Frustrating spins 3/2 on a strip of 4 edge-sharing triangles

All 6 sites have spin s = 3/2. H = Σ J Sᵢ·Sⱼ over 9 bonds:
J = 3 on 1–3
J = 2 on 1–2, 3–5, 4–5, 5–6
J = x on 2–3, 2–4, 3–4, 4–6
As x rises from 0, bound the first point x* at which the ground state's total spin changes.

Bounds are rounded outwards (lower ones down, upper ones up), and the intercepts and slopes of the states' lines are rounded up. Percentages come from the printed bounds.

Write H = A + xB. For x ≤ 0, Lieb–Mattis applies to the sublattices {1,5} and {2,3,4,6}, of spins 2×3/2 = 3 and 4×3/2 = 6, so S = 3. Let E be the lowest energy with S = 3, and F that of the other 9 sectors. Certified diagonalization (<0.1 s) gives, at x = 0:
S | multiplets | energy ≥ | slope ⟨B⟩ ≤
0 | 34 | −25.081 | 0.197
1 | 90 | −27.570 | 1.916
2 | 120 | −29.310 | 4.794
3 | 120 | −30.868 | 8.359
4 | 96 | −25.639 | 8.312
5 | 64 | −18.947 | 8.182
6 | 35 | −10.775 | 8.032
The 3 sectors left out have energy ≥ −0.923.

Split B into solvable pieces, with S(…) summing spins:
  0.5 S(2,3,4)² ≥ 0.5×(1/2)×(3/2) = 0.375
  S₄·S₆ ≥ −(3/2)×(3/2 + 1) = −3.75
Subtract the squares' s(s+1) terms, 1.5×3.75 = 5.625. So B ≥ 0.375 − 3.75 − 5.625 = −9. By Weyl, F ≥ −29.31 − 9x while E's state at x = 0 gives E ≤ −30.867 + 8.359x, so x* ≥ 1.557/17.359 ≥ 0.0896.

E and F are concave, so they lie above their chords and below their states' lines ⟨A⟩ + x⟨B⟩. The spin holds while one of E's lines is under F's chords, and has changed once one of F's lines is under E's chords. A coarse scan first finds the spin changed at x = 1, so start there.
x = 1: E ≥ −23.203 with line −29.064 + 5.862x, and F ≥ −28.646 (S = 0) with line −23.451 − 5.194x.
  −30.867 + 8.359x minus F's chord is −1.557 at 0 and 6.138 at 1, so x* ≥ 1×1.557/7.695 ≥ 0.20.
  S = 2's line from x = 0, −29.309 + 4.794x, minus E's chord is 1.559 at 0 and −1.312 at 1, so x* ≤ 1×1.559/2.871 ≤ 0.55.
x = 0.4: E ≥ −27.584 with line −30.79 + 8.019x, and F ≥ −27.808 (S = 2) with line −28.966 + 2.898x.
  −30.79 + 8.019x minus F's chord is −1.48 at 0 and 0.2256 at 0.4, so x* ≥ 0.4×1.48/1.7056 ≥ 0.347.
  −28.966 + 2.898x minus E's chord is 1.902 at 0 and −0.2228 at 0.4, so x* ≤ 0.4×1.902/2.1248 ≤ 0.359.
x = 0.35: E ≥ −27.9858 with line −30.8125 + 8.0768x, and F ≥ −27.9568 (S = 2) with line −29.029 + 3.0638x.
  [0, 0.35] is safe: at worst, at 0.35, −27.985 < −27.957.
  −30.8125 + 8.0768x minus F's chord is −0.02882 at 0.35 and 0.22622 at 0.4, so x* ≥ 0.35 + 0.05×0.02882/0.25504 ≥ 0.3556.
  −29.029 + 3.0638x minus E's chord is 0.02913 at 0.35 and −0.21948 at 0.4, so x* ≤ 0.35 + 0.05×0.02913/0.24861 ≤ 0.3559.

So 0.3556 ≤ x* ≤ 0.3559. The width is 0.084% of the lower end, and Weyl's bound reached 25% of that end. To first order in x, S = 2 would cross at (−29.31 + 30.868)/(8.359 − 4.794) ≈ 0.437. Classical spins start to cant near 0.336. Further diagonalization finds a ground state with S = 2 at x = 0.357; S = 0 at x = 1, 2 and 3; S = 1 at x = 4, 6 and 10; S = 2 at x = 20.